Two-sided bounds on the π ionization energies of tetracyanoethylene

Tetracyanoethylene, C₆N₄, has the SMILES N#CC(C#N)=C(C#N)C#N, whose order numbers its heavy atoms. It is held planar, with these (y, z) in Å and their images under y → −y and z → −z: N1 (−2.06, −2.20), C2 (−1.43, −1.22), C3 (−0.69, 0). Ĥ is the Coulomb Hamiltonian of 8 of its 10 valence π electrons (56 electrons in all are frozen) in 9 orbitals: π₂² π₃² π₄² π₅² of Hartree–Fock (RHF) in cc-pVDZ, and the 5 virtual π combinations closest to the STO-3G space. Its rounded integrals define a finite-basis problem, not the continuum one. Energies are in eV, with totals counted from E(RHF) = −444.941 Eh. The Fock levels are π₂ −15.46, π₃ −14.66, π₄ −14.42, π₅ −11.81 (21% each on C3 and C6), π₆ −0.07 (28% each on C3 and C6), π₇ 6.49, π₈ 6.80, π₉ 8.38 and π₁₀ 11.27 (18% each on C3 and C6). Percentages are uncertified weights of orbitals on atoms and, below, of vectors in excitations i → a of the RHF determinant (only the largest are listed).

ψ is the lowest of 1368 ¹Ag states (in D₂h). Bound the vertical ionization energies I₁ ≤ I₂ ≤ …, counted within each symmetry, to ²B₃u, ²Au and ²B₂g states of C₆N₄⁺ in the same orbitals, with trial spaces of up to n + 1 holes and n particles (1h, 2h1p, …) and sharp floors under higher levels. Bounds are rounded outwards. Widths are taken from the printed bounds; other table entries, intermediate steps and diagnostics use unrounded values.

As exceptions, the intervals for I + ε and comparisons between bounds come from the printed numbers. In the tables, the Ritz value θ₁ is an upper bound, and so is rounded up.

A converged Temple bound fixes ψ's energy at −2.6942. Counted from there, Ritz values θ_j are upper bounds on I_j. Let W be the Gram matrix of their residuals, with W₁₁ = σ₁². Let β_m be level m + 1, rounded down after an untimed diagonalization and proved by a Cholesky factorization, so that I_(m+1) ≥ β_m. If θ_m < β_m, the eigenvalues of the m×m matrix θ_j δ_jk − W_jk/√((β_m − θ_j)(β_m − θ_k)) are lower bounds on I₁ to I_m (Lehmann; Temple for m = 1).

²B₃u has 1512 states, beginning with 88% π₅ hole, 53% π₂ π₅ → π₆, 37% π₂ π₅ → π₆ and 64% π₃ π₄ → π₆, and β₁ = 19.65, β₂ = 20.96 and β₃ = 21.73. The bare π₅ hole has θ = 11.806 + 2.694, and 15% of its variance is from 2h1p terms; its largest part is 9.0% π₃ π₄ π₅ → π₇ π₈. At 4h3p, θ₁ = 12.089, θ₂ = 19.772, W₁₁ = 3.892, W₂₂ = 4.441 and |W₁₂| = 0.1232. Temple gives I₁ ≥ 12.089 − 3.892/(19.65 − 12.089) ≈ 11.57. For m = 2 the diagonal is 12.089 − 3.892/8.871 = 11.65 and 19.772 − 4.441/1.188 = 16.03, and the coupling 0.1232/√(8.871×1.188) = 0.0380, so I₁ ≥ 11.64 and I₂ ≥ 16.03.
space | size | ms | θ₁ | σ₁ | I₁ ≥ (m = 1) | I₁ ≥ (m = 2) | I₁ ≥ (m = 3) | I₂ without β₁
1h | 1 | 2 | 14.50 | 7.56 | 3.40 | – | – | –
2h1p | 21 | 5 | 13.86 | 6.82 | 5.83 | – | – | ≤ 21.72
3h2p | 156 | 6 | 12.18 | 2.60 | 11.26 | −276 | – | [11.40, 20.86]
4h3p | 546 | 25 | 12.09 | 1.97 | 11.57 | 11.64 | 11.68 | [16.03, 19.78]
5h4p | 1071 | 130 | 12.010 | 0.461 | 11.982 | 11.986 | 11.986 | [18.92, 19.69]
6h5p | 1407 | 260 | 12.0077 | 0.271 | 11.9980 | 11.9994 | 12.0000 | [19.624, 19.657]
At 4h3p, m = 3 is 1.3 times as tight as Temple. At 3h2p, m = 2 is 310 times looser than Temple.

²Au has 1512 states, beginning with 82% π₄ hole, 66% π₃ π₅ → π₆, 35% π₃ π₅ → π₆ and 46% π₂ π₄ → π₆, and β₁ = 19.39, β₂ = 20.10 and β₃ = 22.24. The bare π₄ hole has θ = 14.416 + 2.694, and 13% of its variance is from 2h1p terms; its largest part is 6.6% π₃ π₅ → π₆. At 2h1p, Temple gives I₁ ≥ 16.241 − 6.770²/(19.39 − 16.241) ≈ 1.68.
space | size | ms | θ₁ | σ₁ | I₁ ≥ (m = 1) | I₁ ≥ (m = 2) | I₁ ≥ (m = 3)
1h | 1 | 2 | 17.12 | 7.40 | −6.94 | – | –
2h1p | 21 | 5 | 16.25 | 6.77 | 1.68 | – | –
3h2p | 156 | 6 | 14.57 | 2.89 | 12.83 | – | −8.36
4h3p | 546 | 23 | 14.42 | 2.01 | 13.60 | 12.28 | 13.86
5h4p | 1071 | 120 | 14.332 | 0.576 | 14.265 | 14.270 | 14.288
6h5p | 1407 | 260 | 14.3271 | 0.275 | 14.3121 | 14.3139 | 14.3174
At 6h5p, m = 3 is 1.5 times as tight as Temple. At 3h2p, m = 3 is 13 times looser than Temple.

²B₂g has 1512 states, beginning with 81% π₃ hole, 66% π₄ π₅ → π₆, 37% π₄ π₅ → π₆ and 41% π₂ π₃ → π₆, and β₁ = 19.25, β₂ = 19.97 and β₃ = 22.39. The bare π₃ hole has θ = 14.661 + 2.694, and 12% of its variance is from 2h1p terms; its largest part is 6.7% π₄ π₅ → π₆. At 3h2p, Temple gives I₁ ≥ 14.790 − 2.933²/(19.25 − 14.790) ≈ 12.86.
space | size | ms | θ₁ | σ₁ | I₁ ≥ (m = 1) | I₁ ≥ (m = 2) | I₁ ≥ (m = 3)
1h | 1 | 2 | 17.36 | 7.39 | −11.44 | – | –
2h1p | 21 | 5 | 16.47 | 6.77 | −0.02 | – | –
3h2p | 156 | 6 | 14.79 | 2.93 | 12.86 | – | −1.90
4h3p | 546 | 22 | 14.64 | 2.03 | 13.74 | 12.80 | 14.07
5h4p | 1071 | 130 | 14.547 | 0.598 | 14.470 | 14.474 | 14.498
6h5p | 1407 | 260 | 14.5412 | 0.279 | 14.5247 | 14.5268 | 14.5312
At 6h5p, m = 3 is 1.6 times as tight as Temple. At 3h2p, m = 3 is 8.6 times looser than Temple.

The best bounds, including those from β, compare with Koopmans' theorem (ε is the Fock level, as rounded) as follows, for the distinct tabulated levels enclosed to within 2 eV:
state | largest part | I | width/I | Koopmans' −ε | I + ε
1 ²B₃u | 88% π₅ hole | [12.0000, 12.0077] | 0.064% | 11.81 | [0.1900, 0.1977]
1 ²Au | 82% π₄ hole | [14.3174, 14.3271] | 0.068% | 14.42 | [−0.1026, −0.0929]
1 ²B₂g | 81% π₃ hole | [14.5312, 14.5412] | 0.069% | 14.66 | [−0.1288, −0.1188]
2 ²B₃u | 53% π₂ π₅ → π₆ | [19.65, 19.657] | 0.036% | – | –